Barta bounds for the 2pπ level of LiHe⁴⁺ at R = 1.5

An electron in ℝ³ has H = −½Δ − 3/r_A − 2/r_B in atomic units, with A and B fixed 1.5 apart. With ξ = (r_A+r_B)/1.5 and η = (r_B−r_A)/1.5, 2pπ is ρe^(iφ)f(ξ)g(η), in cylindrical ρ and φ, where f has no node and g has no node. We enclose its energy E without any integral.

Bounds are rounded outwards (lower ones down, upper ones up). Gaps come from the printed bounds.

The atomic ψ = ρe^(iφ)exp(−(3/2)r_A) has Hψ/ψ = −9/8 − 2/r_B, which has no floor. With both cusps, ρe^(iφ)exp(−(3/2)r_A − r_B) has Hψ/ψ = −13/8 − (3/2)cos θ, where AB subtends θ at the electron, so −25/8 ≤ E ≤ −1/8.

For E = −(8/9)p², 2r_Ar_B(H−E) acts on fg as the sum of
X = −(ξ²−1)∂² − 4ξ∂ + p²(ξ²−1) − 7.5ξ and Y = −(1−η²)∂² + 4η∂ + p²(1−η²) − 1.5η.
X's lowest eigenvalue α and Y's lowest β grow with p and cancel at 2pπ, so α + β ≥ 0 at some p proves E ≥ −(8/9)p². By Barta's inequality they lie within the ranges of Xf/f and Yg/g for positive trial functions.

From below, take p = 1.615, t = (ξ−1)/(ξ+1) in [0,1), and f = (ξ+1)^(0.33) e^(−1.615ξ)h(t). Then Xf/f has the term (3.23×2.33 − 7.5)ξ ≥ 0.0259, and the rest is −1.7259 − 0.4389t − [t(1−t)²h″ + (2 − 7.8t − 0.66t²)h′]/h. Put h = exp(∫v dt) with v = 0.05. That makes the rest
−1.8259 − 0.0514t + 0.038t² − 0.0025t³,
whose turning and end values are −1.8259 at t = 0, −1.8441 at 0.73 and −1.8418 at 1. Adding the ξ term's 0.0259, α ≥ −1.819.
Put g = exp(∫v dη) with v = 0.43 + 0.52η. Then Yg/g = 2.6082 − 1.5η − 2.6082η² − (1−η²)(0.7049 + 0.4472η + 0.2704η²) + 4η(0.43 + 0.52η)
= 1.9033 − 0.2272η − 0.0937η² + 0.4472η³ + 0.2704η⁴,
whose turning and end values are 1.8600 at η = −1, 1.9575 at −0.41, 1.8329 at 0.41 and 2.3000 at 1. So β ≥ 1.832, α + β ≥ 0.013, and E ≥ −(8/9)(1.615)² ≥ −2.319. Here and below, coefficients are shown rounded, but each step and value uses the exact ones.

From above, take p = 1.593, and f = (ξ+1)^(0.354) e^(−1.593ξ)h(t). Then Xf/f has the term (3.186×2.354 − 7.5)ξ ≤ −0.000156, and the rest is −1.8358 − 0.4793t − [t(1−t)²h″ + (2 − 7.664t − 0.708t²)h′]/h. Put h = exp(∫v dt) with v = 0.057. That makes the rest
−1.9498 − 0.0457t + 0.0469t² − 0.0032t³,
whose turning and end values are −1.9498 at t = 0, −1.9614 at 0.52 and −1.9520 at 1. Adding the ξ term's −0.000156, α ≤ −1.950.
Put g = exp(∫v dη) with v = 0.461 + 0.397η. Then Yg/g = 2.5376 − 1.5η − 2.5376η² − (1−η²)(0.6095 + 0.3660η + 0.1576η²) + 4η(0.461 + 0.397η)
= 1.9281 − 0.0220η − 0.4977η² + 0.3660η³ + 0.1576η⁴,
whose turning and end values are 1.2440 at η = −1, 1.9284 at −0.02, 1.8318 at 0.67 and 1.9320 at 1. So β ≤ 1.932, α + β ≤ −0.018, and E ≤ −(8/9)(1.593)² ≤ −2.255.

At p = 1.615, α's floor −1.819 becomes −2.14 without the coefficient 0.05. At p = 1.615, β's floor 1.832 becomes 0.58 without the coefficient 0.43 and −0.22 without the coefficient 0.52. Without (ξ+1)^(0.33), Xf/f would fall like −1.04ξ and give no bound.

Tuning p and the polynomials in the two exponents, of the listed degrees in t and η, gives these bounds on E. It starts from a fit to the finite-difference results below. The slack is how far the floors lie under α and β at the true p.
degrees | lower | upper | gap/(−E) | slack under α, β | time
0, 0 | −4.04 | −1.99 | 90% | 0.3, 3 | 2 ms
0, 1 | −3.13 | −2.13 | 44% | 0.3, 2 | 20 ms
1, 2 | −2.306 | −2.261 | 2.0% | 0.0006, 0.07 | 60 ms
1, 3 | −2.2870 | −2.2787 | 0.36% | 0.0006, 0.006 | 50 ms
2, 4 | −2.2859 | −2.2840 | 0.083% | 2×10⁻⁵, 0.003 | 50 ms
3, 6 | −2.284989 | −2.284923 | 0.0029% | <10⁻⁶, 0.0001 | 70 ms
4, 8 | −2.2849547 | −2.2849527 | 8.8×10⁻⁵% | <10⁻⁶, 3×10⁻⁶ | 90 ms

Finite differences, uncertified, give E ≈ −2.28495 and α = −β ≈ −1.879. At degree 2, the best Yg/g touches its floor at −1.00 (weight 0.13) and 0.41 (weight 0.87), the weights being the Lagrange multipliers of the search for the highest floor. As a distribution these have ⟨η⟩ = 0.23 and ⟨η²⟩ = 0.28, against the true 0.19 and 0.24.